Choosing N-representability conditions beyond P, Q and G: 7 electrons in 6 orbitals of the radical C[C]=CN with its C2–C3–N–H9 dihedral at 60°

The radical C₃H₆N (SMILES C[C]=CN, with its heavy atoms numbered from the left), turned about its C3–N bond so that the dihedral C2–C3–N–H9 is 60° (from 14°). Bond lengths in Å: C2–C3 1.30. We keep 7 electrons in 6 atom-centred combinations of ROHF/cc-pVDZ orbitals of the doublet, and freeze the other 24. They are 1 = sp(C2→C3), 2 = sp(C3→C2), 3 = sp(N), 4 = p(C2), 5 = p(C3), 6 = sp(C2).

H = Σ h_pq E_pq + ½ Σ (pq|rs)(E_pq E_rs − δ_qr E_ps), where E_pq = a_p†a_q + b_p†b_q, and a and b annihilate up and down electrons. Our bounds are for this finite model, defined by these rounded integrals, with h_pq = h_qp, (pq|rs) = (qp|rs) = (rs|pq) and all others zero. Repulsion integrals under 2 were replaced by their mean field. All energies are in millihartree.
h11 = −2972, h22 = −2927, h33 = −2340, h44 = −2576, h55 = −2606, h66 = −2481, h12 = −692, h13 = −31, h14 = 3, h15 = −1, h16 = −34, h23 = 50, h24 = −2, h26 = 105, h34 = 2, h35 = −6, h36 = −29, h45 = −133, h46 = 2, h56 = −2
(11|11) = 864, (11|22) = 573, (11|33) = 226, (11|44) = 638, (11|55) = 423, (11|66) = 567, (22|22) = 854, (22|33) = 296, (22|44) = 422, (22|55) = 630, (22|66) = 386, (33|33) = 708, (33|44) = 201, (33|55) = 306, (33|66) = 196, (44|44) = 615, (44|55) = 345, (44|66) = 515, (55|55) = 610, (55|66) = 313, (66|66) = 564
(12|12) = 16, (14|14) = 88, (15|15) = 4, (16|16) = 59, (23|23) = 4, (24|24) = 4, (25|25) = 79, (26|26) = 10, (36|36) = 2, (45|45) = 7, (46|46) = 35, (56|56) = 2
(11|12) = 22, (11|16) = −9, (11|23) = 16, (11|26) = −11, (11|36) = −2, (11|45) = −5, (22|12) = 17, (22|16) = −9, (22|23) = 26, (22|24) = 2, (22|26) = −44, (22|36) = 2, (22|45) = −6, (33|12) = −6, (33|13) = −6, (33|16) = −9, (33|23) = −2, (33|26) = −16, (33|36) = 4, (33|45) = −7, (44|12) = 4, (44|13) = −2, (44|23) = 9, (44|26) = 4, (44|36) = −2, (44|45) = −11, (55|12) = −2, (55|16) = −2, (55|23) = 11, (55|26) = −28, (55|36) = 4, (55|45) = −11, (66|13) = −2, (66|16) = 27, (66|23) = 8, (66|26) = 13, (66|36) = −3, (66|45) = −12
(12|23) = 2, (12|26) = −4, (12|45) = 7, (14|15) = 8, (14|24) = 8, (14|25) = 27, (14|46) = 19, (14|56) = −4, (15|24) = 3, (15|25) = 5, (16|26) = 6, (24|25) = 8, (24|46) = 3, (25|46) = 4, (25|56) = −7, (46|56) = −2

How cheaply can we bound the energy E of the lowest doublet to within 0.3? The variational 2-RDM (two-electron reduced density matrix) lower bound, or bootstrap, is a semidefinite program. Its unknowns are the one- and two-body moments (expectation values), and it minimizes ⟨H⟩ under conditions that the true state meets. The moments that it finds, the minimizer, need not be those of any state. They can be taken real, and averaged over spin rotations. For an open shell, averaging over rotations makes the program smaller but the bound weaker. We start with the sum rules ⟨N⟩ = 7, ⟨E_pq N⟩ = 7⟨E_pq⟩ and ⟨S²⟩ = ¾, and with ⟨O†O⟩ ≥ 0 for every O that removes two electrons (the P condition), adds two (Q) or moves one (G). At each step we try further conditions, going on to larger ones, up to a limit, if none gains much. We shortlist them by their results, and from that list keep the cheapest that meets the target, or else the cheapest that gains at least two thirds as much as the best.

For orbital 1, say, α1 = a1†a1, β1 = b1†b1, α1′ = 1 − α1, n1 = E11, m1 = 2 − n1, q1 = n1 − 1, S1 is its spin, and s1 projects on single occupation. A configuration lists the number of electrons in each orbital. The upper bound comes from a trial state, here the lowest doublet eigenvector, at −11955.410. Its main configurations, with their weights rounded down, are 112111 35.1%, 202111 14.4%, 022111 13.8%, 112021 9.6%, 112201 8.3%, 202021 5.8%. Numbers are computed in floating point unless they are called proved. Proved bounds are rounded outwards. Unproved energies and gains can be off by 1 in their last digit, as we round them so that they add up. Working uses the printed numbers, an expectation value given without working uses the unrounded moments, and a 0 may be a small number rounded.

Step 1. P, Q and G give −11960.883, which leaves a gap of 5.473. We show a few of the moments, rounded, in units of 10⁻⁴. We mostly pick ones that differ a lot from the trial state's, or that a test below depends on.
moment | meaning | trial state | minimizer
S1·S6 | spin correlation of sp(C2→C3) and sp(C2) | 155 | 333
S2·S6 | spin correlation of sp(C3→C2) and sp(C2) | −162 | −313
S4·S5 | spin correlation of p(C2) and p(C3) | −4811 | −4866
S4·S6 | spin correlation of p(C2) and sp(C2) | 523 | 917
S5·S6 | spin correlation of p(C3) and sp(C2) | −586 | −962
E41² | a pair from sp(C2→C3) to p(C2) | −121 | −252
E52² | a pair from sp(C3→C2) to p(C3) | −118 | −244
Against the trial state, the minimizer changes the terms of H that move no electrons by −10.30. Among the others, it saves most on moving a pair from sp(C2→C3) to p(C2) (−1.15), then a pair from sp(C3→C2) to p(C3) (−0.99).

Erdahl's T1 condition is ⟨O†O + OO†⟩ ≥ 0 for any sum O of products of three annihilators. The three-body terms cancel. T2 is like T1, but for products of a creator followed by two annihilators. The negative eigenvalues of the whole T1 matrix, over spin orbitals, add up to −813 in those units, with most weight on products of the orbitals 456 (30%), 246 (10%), 126 (9%) and 124 (6%). Those of T2 add up to −3585, led by 4†46 (7%), 6†45 (7%), 4†45 (5%) and 5†56 (4%).

To find the numbered tests, we scan thousands of simple inequalities at the minimizer, and pick a few that it breaks, favouring short ones with a large estimated gain. For contrast, we sometimes add one that it meets.

(1) While sp(C2) holds one electron, the other orbitals have spin 0 or 1, to make ½ in all. Then S6·S = ½(S² + S6² − (S − S6)²) is ¾ or −¼. So S6·S ≤ ¾ s6.
⟨S6·S⟩ = ⟨¾ s6 + S1·S6 + S2·S6 + S3·S6 + S4·S6 + S5·S6⟩ = ¾(9908) + 333 + (−313) + (−5) + 917 + (−962) = 7401
⟨¾ s6 − S6·S⟩ = ¾(9908) − 7401 = 30, so it holds. The trial state gives 69.

(2) W = 5 S4·S5 − 3 S4·S6 vanishes unless p(C2) has an unpaired electron. If only orbital 5 has one too, W ≥ −15/4, and if only 6 has, W ≥ −¾. If both have, W is ½ in the quartet and −4 or 3 in the doublets. So W ≥ −4 s4.
⟨4 s4 + 5 S4·S5 − 3 S4·S6⟩ = 4(6613) + 5(−4866) − 3(917) = −629, which is impossible. The trial state gives 466.

(3) This tests the spins and occupations of p(C2), p(C3) and sp(C2) with the T2 operators u = a6†a4a5 and v = b6†b4a5, writing (u,v) for ⟨u†v + vu†⟩.
(u,u) = ⟨α4α5α6′ + α4′α5′α6⟩ = ⟨¼ + ¼ q4q5 − ¼ q4q6 − ¼ q5q6 + ⅓ S4·S5 − ⅓ S4·S6 − ⅓ S5·S6⟩ = 2500 + ¼(−3376) − ¼(−22) − ¼(17) + ⅓(−4866) − ⅓(917) − ⅓(−962) ≈ 50
(v,v) = ⟨β4α5β6′ + β4′α5′β6⟩ = ⟨¼ + ¼ q4q5 − ¼ q4q6 − ¼ q5q6 − ⅓ S4·S5 − ⅓ S4·S6 + ⅓ S5·S6⟩ = 2500 + ¼(−3376) − ¼(−22) − ¼(17) − ⅓(−4866) − ⅓(917) + ⅓(−962) ≈ 2653
(u,v) = ⟨a4†b6†b4a6⟩ = ⟨−⅔ S4·S6⟩ = −⅔(917) ≈ −611
For O = 5u + v, (O,O) = 25(50) + 2653 + 10(−611) = −2207, which is impossible. The trial state gives 646. Mixing in 2207/2853 ≈ 77% of the trial state would repair it, so alone it can close at most that much of the gap.

Braces limit O to some orbitals. Three sets in braces give the orbitals for each of O's three factors. Doublet or quartet limits O to that spin. We can ask that a few orbitals have a positive reduced density matrix, with only the electron numbers and spins that the other orbitals can complete. Its higher moments are new unknowns, shared with any other condition on those orbitals.
A condition's cost is its number of Lagrange multipliers: one for an equation or inequality, and r(r + 1)/2 for each spin block with r rows, which makes 2034 for P, Q and G. Its least eigenvalue is that of its matrix at the current minimizer, in the moments' units, with a row for each distinct product of operators. Its gain is the rise in the bound when we add it and solve again. A density matrix has a row for each allowed state. Higher moments are chosen to make the least eigenvalue as large as possible, even where kept conditions share them.
To search for good orbitals for a type of condition, we estimate the gains of many choices, solve with up to three of the most promising, and list the best. Other candidates may just take the orbitals of a numbered test. In all we solve with 15 conditions, and list 7.
condition | cost | least eigenvalue | gain
(3) alone | 1 | – | 0.779
T2 on {6}†{4}{5} | 4 | −112 | 0.951
quartet T1 on {1,2,3,4,6} | 55 | −8.3 | 0.305
density matrix of {4,5,6} | 104 | −13 | 1.085
(2) for every choice of orbitals | 120 | – | 0.418
T1 on {2,4,5,6} | 220 | −119 | 1.247
doublet T1 on {2,4}{5,6}{1,3,5,6} | 300 | −120 | 2.413
We keep doublet T1 on {2,4}{5,6}{1,3,5,6}, and the gap falls to 3.060.

Step 2.
moment | meaning | trial state | minimizer
S1·S2 | spin correlation of sp(C2→C3) and sp(C3→C2) | −3988 | −4022
S1·S5 | spin correlation of sp(C2→C3) and p(C3) | −211 | −282
S1·S6 | spin correlation of sp(C2→C3) and sp(C2) | 155 | 242
S2·S6 | spin correlation of sp(C3→C2) and sp(C2) | −162 | −264
E41² | a pair from sp(C2→C3) to p(C2) | −121 | −218

The negative eigenvalues of T1 add up to −522, led by 125 (14%), 124 (13%), 126 (11%) and 456 (7%). Those of T2 add up to −1940, led by 6†12 (6%), 5†12 (5%), 4†12 (4%) and 1†12 (4%).

(4) This tests the amplitude for moving an electron from sp(N) to sp(C3→C2) with the T2 operators u = b5†a1a2, v = b5†a1a3 and w = b4†a2a6.
(u,u) = ⟨α1α2β5′ + α1′α2′β5⟩ = ⟨¼ + ¼ q1q2 − ¼ q1q5 − ¼ q2q5 + ⅓ S1·S2 + ⅓ S1·S5 + ⅓ S2·S5⟩ = 49
(v,v) = ⟨α1α3β5′ + α1′α3′β5⟩ = ⟨¼ + ¼ q1 − ¼ q5 − ¼ q1m3 − ¼ q1q5 + ¼ m3q5 + ⅓ S1·S3 + ⅓ S1·S5 + ⅓ S3·S5⟩ = 2204
(w,w) = ⟨α2β4′α6 + α2′β4α6′⟩ = ⟨¼ − ¼ q2q4 + ¼ q2q6 − ¼ q4q6 + ⅓ S2·S4 + ⅓ S2·S6 + ⅓ S4·S6⟩ = 2375
(u,v) = ⟨a2†a3α1 − a2†a3β5⟩ = ⟨−⅙ E23 + ⅙ E23q1 − ⅓ E23q5 − ⅙ E13E21 − ⅙ E53E25⟩ = −292
(u,w) = ⟨a6†b5†b4a1⟩ = ⟨⅙ E51E64 + ⅓ E61E54⟩ = 208
(v,w) = 0
For O = 14u + 2v − w, (O,O) = 196(49) + 4(2204) + 2375 + 56(−292) − 28(208) − 4(0) = −1381, which is impossible. The trial state gives 1509.

(5) Let T = S1 + S2, the spin of sp(C2→C3) and sp(C3→C2), and R = S − T. They must couple to spin ½, so T·S = ½(S² + T² − R²) is 0 if T² = 0, and otherwise has these ranges: T² = ¾, −¼ to ¾; T² = 2, −½ to 1. So T² + 3 T·S ≥ 0.
⟨T²⟩ = ⟨¾ s1 + ¾ s2 + 2 S1·S2⟩ = ¾(5482) + ¾(5479) + 2(−4022) ≈ 177
⟨T·R⟩ = ⟨S1·S3 + S1·S4 + S1·S5 + S1·S6 + S2·S3 + S2·S4 + S2·S5 + S2·S6⟩ = −70 + 239 + (−282) + 242 + (−66) + (−270) + 249 + (−264) = −222
With T·S = T² + T·R, ⟨T² + 3 T·S⟩ = ⟨4 T² + 3 T·R⟩ = 4(177) + 3(−222) = 42, so it holds. The trial state gives 294.

T2′ extends T2 by letting each of its two squares add its own single annihilators, on any of the same orbitals, to O.
We solve with 25 conditions, and list 12.
condition | cost | least eigenvalue | gain
density matrix of {1,2} | 15 | 1.5 | 0.000
quartet T1 on {1,2,3,5,6} | 55 | −9.8 | 0.415
T2 on {2,6}†{4}{3,4,5} | 65 | −6.0 | 0.003
T2 on {4,5}†{1,6}{2,3} | 172 | −12 | 0.134
T1 on {1,2,4,5} | 220 | −10 | 0.134
T1 on {1,2,4}{1,3,5}{1,2,4,5} | 616 | −11 | 0.475
T2 on {1,2}†{4,5}{1,2,3,6} | 664 | −15 | 0.449
T2′ on {2,3,5,6}†{1}{2,5,6} | 673 | −8.5 | 0.379
density matrix of {1,2,4,6} | 846 | −0.51 | 0.751
T1 on {1,2,3,5,6} | 875 | −13 | 0.670
density matrices of {1,2,4,6} and {1,2,5,6} | 1692 | −0.53 | 0.884
T2′ on {1,2,6}†{1,2,4,5}{1,2,4,5} | 1882 | −28 | 0.269
We keep the density matrix of {1,2,4,6}, and the gap falls to 2.309.

Step 3.
moment | meaning | trial state | minimizer
S1·S6 | spin correlation of sp(C2→C3) and sp(C2) | 155 | 205
S2·S6 | spin correlation of sp(C3→C2) and sp(C2) | −162 | −216
S5·S6 | spin correlation of p(C3) and sp(C2) | −586 | −657
E41² | a pair from sp(C2→C3) to p(C2) | −121 | −172
E52² | a pair from sp(C3→C2) to p(C3) | −118 | −179

The negative eigenvalues of T1 add up to −386, led by 125 (14%), 124 (10%), 456 (9%) and 126 (6%). Those of T2 add up to −1373, led by 6†12 (5%), 4†12 (4%), 5†12 (4%) and 2†12 (4%).

The stability condition is ⟨[O†, [H, O]]⟩ ≥ 0 for every combination O of the E_pq, which keeps N and S and so can't lower the energy.
We solve with 11 conditions, and list 6.
condition | cost | least eigenvalue | gain
T2 on {1,2,3,6}†{4,5}{4,5} | 146 | −19 | 0.157
quartet T1 | 210 | −12 | 0.281
stability condition | 666 | – | 0.000
density matrix of {2,4,5,6} | 846 | −0.81 | 0.829
doublet T1 on {1,2,3}{1,4,5,6}{1,2,4,5,6} | 1596 | −23 | 1.504
T2′ on {1,2,3,4,5}†{4,5,6}{4,5,6} | 1773 | −11 | 0.117
We keep doublet T1 on {1,2,3}{1,4,5,6}{1,2,4,5,6}, and the gap falls to 0.805.

Step 4.
moment | meaning | trial state | minimizer
S1·S5 | spin correlation of sp(C2→C3) and p(C3) | −211 | −224
S2·S5 | spin correlation of sp(C3→C2) and p(C3) | 193 | 203
S5·S6 | spin correlation of p(C3) and sp(C2) | −586 | −599
E23 | an electron from sp(N) to sp(C3→C2) | −1340 | −1350
E61 | an electron from sp(C2→C3) to sp(C2) | 528 | 542
Against the trial state, the minimizer changes the terms of H that move no electrons by −1.47. Among the others, it saves most on moving an electron from sp(C2→C3) to sp(C2) (−0.33), then an electron from sp(N) to sp(C3→C2) (−0.20).

The negative eigenvalues of T1 add up to −98, led by 456 (42%), 125 (8%), 446 (7%) and 556 (7%). Those of T2 add up to −351, led by 6†45 (13%), 4†46 (12%), 5†56 (9%) and 5†46 (4%).

We solve with 16 conditions, and list 9.
condition | cost | least eigenvalue | gain
density matrix of {4,5,6} | 104 | −3.0 | 0.007
quartet T1 | 210 | −1.9 | 0.014
doublet T1 on {4,5}{1,2,4,6}{1,2,5,6} | 528 | −29 | 0.045
density matrix of {1,4,5,6} | 846 | −0.93 | 0.379
T1 on {1,2,4,5,6} | 875 | −30 | 0.053
T2 on {1,2,3,4,5,6}†{1,5}{1,4,5} | 1347 | −8.1 | 0.017
density matrices of {1,4,5,6} and {2,4,5,6} | 1692 | −1.0 | 0.470
all of T1 | 2695 | −31 | 0.235
T2′ on {1,4,5,6}†{2,4,5,6}{2,4,5,6} | 3075 | −32 | 0.083
The last addition has cut the gain of quartet T1 from 0.281 to 0.014. We keep the density matrix of {1,4,5,6}, and the gap falls to 0.426.

Step 5.
moment | meaning | trial state | minimizer
s6 | sp(C2) singly occupied | 9902 | 9893
S1·S5 | spin correlation of sp(C2→C3) and p(C3) | −211 | −219
S3·S6 | spin correlation of sp(N) and sp(C2) | 2 | −3
E23 | an electron from sp(N) to sp(C3→C2) | −1340 | −1349
E61 | an electron from sp(C2→C3) to sp(C2) | 528 | 538

The negative eigenvalues of T1 add up to −35, led by 456 (31%), 125 (19%), 245 (13%) and 126 (6%). Those of T2 add up to −129, led by 6†45 (9%), 6†12 (7%), 4†46 (7%) and 2†66 (5%).

We solve with 7 conditions, and list 6.
condition | cost | least eigenvalue | gain
quartet T1 | 210 | −1.5 | 0.005
stability condition | 666 | – | 0.000
density matrix of {1,2,3,4} | 846 | −0.01 | 0.092
all of T1 | 2695 | −9.2 | 0.108
quartet T2 on {1,2,4,5,6}†{1,3,4,5,6}{2,3,4,5,6} | 2850 | −2.0 | 0.020
T2′ on {1,2,3,5,6}†{1,2,4,5}{1,2,3,4,6} | 16513 | −7.4 | 0.270
We keep T2′ on {1,2,3,5,6}†{1,2,4,5}{1,2,3,4,6}, and the gap falls to 0.156.

These five additions cost 20101, and meet the target. Leaving out each addition in turn would lose 0.000, 0.090, 0.021, 0.108 and 0.270. So doublet T1 on {1,2,3}{1,4,5,6}{1,2,4,5,6}, the costliest that the target can spare, could now be dropped, which would save 1596 and leave a gap of 0.177. For comparison, P, Q and G would leave 0.871 with all of T1 at a cost of 2695, or 0.125 with all of T2′ at a cost of 30201.

For the member of the multiplet with Sz = S, which S₊ annihilates, instead of the average over rotations, P, Q and G alone would cost 5772 and leave an energy gap of 1.343.

For the conditions that we kept, the Lagrange multipliers write H as a constant plus terms with nonnegative expectation values (a sum-of-squares certificate, too long to print). Rounding them and the trial state, checking in exact arithmetic and rounding the result outwards proves −11955.567 ≤ E ≤ −11955.409.
Evaluating the certificate in the trial state shows where the remaining gap is, rounded so as to add up: 0.002 in P, 0.006 in Q, 0.021 in G, 0.019 in the density matrix of {1,2,4,6}, 0.018 in doublet T1 on {1,2,3}{1,4,5,6}{1,2,4,5,6}, 0.009 in the density matrix of {1,4,5,6} and 0.081 in T2′ on {1,2,3,5,6}†{1,2,4,5}{1,2,3,4,6}. The other condition has under 0.001.